Rotating before bounding: an Ising model with Dzyaloshinskii–Moriya terms on an open chain of three sites

Each site has a spin ½ with Pauli matrices X, Y, Z, and a string is a product of these. Enclose the lowest eigenvalue E₀ of
  (a) H = Z₁Z₂ + 4Z₂Z₃ + X₁Z₂ − Z₁X₂ + X₂Z₃ − Z₂X₃
  (b) H = 3Z₁Z₂ + 3Z₂Z₃ + X₁Z₂ − Z₁X₂ + X₂Z₃ − Z₂X₃

Bounds, including intermediate ones, are rounded outwards (lower ones down, upper ones up). Percentages come from the rounded numbers as printed.

(a) A sum Σ aP of mutually anticommuting strings squares to Σ a², so it is at least −√(Σ a²). Splitting the terms into such groups,
  −Z₁X₂ − Z₂X₃ + 4Z₂Z₃ ≥ −√(1 + 1 + 16) = −3√2
  X₁Z₂ + Z₁Z₂ + X₂Z₃ ≥ −√(1 + 1 + 1) = −√3
and E₀ ≥ −3√2 − √3 ≥ −5.9747.

A unitary U = exp(iθG/2) keeps the spectrum but changes this bound, so G and θ can be chosen to improve it. A string P that anticommutes with G becomes U†PU = cP + i·sPG, where c = cos θ and s = sin θ. G = Y₂ with c = 0.96, s = −0.28 sends
  Z₁Z₂ → 0.96Z₁Z₂ − 0.28Z₁X₂, 4Z₂Z₃ → 3.84Z₂Z₃ − 1.12X₂Z₃, X₁Z₂ → 0.96X₁Z₂ − 0.28X₁X₂, −Z₁X₂ → −0.96Z₁X₂ − 0.28Z₁Z₂, X₂Z₃ → 0.96X₂Z₃ + 0.28Z₂Z₃, −Z₂X₃ → −0.96Z₂X₃ + 0.28X₂X₃
and gives H′ = 0.68Z₁Z₂ − 1.24Z₁X₂ + 4.12Z₂Z₃ − 0.16X₂Z₃ + 0.96X₁Z₂ − 0.28X₁X₂ − 0.96Z₂X₃ + 0.28X₂X₃.

Grouping again,
  −0.28X₁X₂ − 1.24Z₁X₂ − 0.96Z₂X₃ + 4.12Z₂Z₃ ≥ −4.418
  0.96X₁Z₂ + 0.68Z₁Z₂ + 0.28X₂X₃ − 0.16X₂Z₃ ≥ −1.22
so E₀ ≥ −5.638.

For an upper bound, use the original H and take the state (unnormalized, with Z = 1 on ↑):
  2|↑↑↓⟩ + 5|↑↓↑⟩ − |↓↑↑⟩ − 5|↓↑↓⟩ + 3|↓↓↑⟩ on sites 1, 2 and 3, with ⟨X₁Z₂⟩ = −25/32, ⟨Z₁X₂⟩ = 3/32, ⟨Z₁Z₂⟩ = −19/32, ⟨X₂Z₃⟩ = −3/32, ⟨Z₂X₃⟩ = 5/32, ⟨Z₂Z₃⟩ = −31/32
This gives ⟨H⟩ = −19/32 + 4·(−31/32) − 25/32 − 3/32 − 3/32 − 5/32 = −179/32 ≤ −5.5937.

Hence −5.638 ≤ E₀ ≤ −5.5937, a gap of 0.79% of the trial energy's depth below the spectrum's mean (at 0). Numerically (uncertified) E₀ ≈ −5.6365, so the upper bound has 97% of the slack.

(b) Grouping the terms,
  −Z₁X₂ − Z₂X₃ + 3Z₂Z₃ ≥ −√(1 + 1 + 9) = −√11
  X₁Z₂ + 3Z₁Z₂ + X₂Z₃ ≥ −√(1 + 9 + 1) = −√11
and E₀ ≥ −2√11 ≥ −6.6333.

G = Y₂ with c = 0.6, s = −0.8 sends
  3Z₁Z₂ → 1.8Z₁Z₂ − 2.4Z₁X₂, 3Z₂Z₃ → 1.8Z₂Z₃ − 2.4X₂Z₃, X₁Z₂ → 0.6X₁Z₂ − 0.8X₁X₂, −Z₁X₂ → −0.6Z₁X₂ − 0.8Z₁Z₂, X₂Z₃ → 0.6X₂Z₃ + 0.8Z₂Z₃, −Z₂X₃ → −0.6Z₂X₃ + 0.8X₂X₃
and gives H′ = Z₁Z₂ − 3Z₁X₂ + 2.6Z₂Z₃ − 1.8X₂Z₃ + 0.6X₁Z₂ − 0.8X₁X₂ − 0.6Z₂X₃ + 0.8X₂X₃.

Grouping again,
  −0.8X₁X₂ − 3Z₁X₂ − 0.6Z₂X₃ + 2.6Z₂Z₃ ≥ −4.094
  0.6X₁Z₂ + Z₁Z₂ + 0.8X₂X₃ − 1.8X₂Z₃ ≥ −2.29
so E₀ ≥ −6.384.

For an upper bound, use the original H and take these blocks side by side:
  |↑↑⟩ − 6|↓↑⟩ on sites 1 and 2, with ⟨X₂⟩ = ⟨Z₁X₂⟩ = 0, ⟨Z₂⟩ = 1, ⟨X₁Z₂⟩ = −12/37, ⟨Z₁Z₂⟩ = −35/37
  |↑⟩ + 6|↓⟩ on site 3, with ⟨X₃⟩ = 12/37, ⟨Z₃⟩ = −35/37
A term's mean is the product of its parts' means in the blocks. This gives ⟨H⟩ = 3·(−35/37) + 3·(−35/37) − 12/37 − 12/37 = −234/37 ≤ −6.3243.

Hence −6.384 ≤ E₀ ≤ −6.3243, a gap of 0.94% of the trial energy's depth below the spectrum's mean (at 0). Numerically E₀ ≈ −6.3592, so the upper bound has 58% of the slack.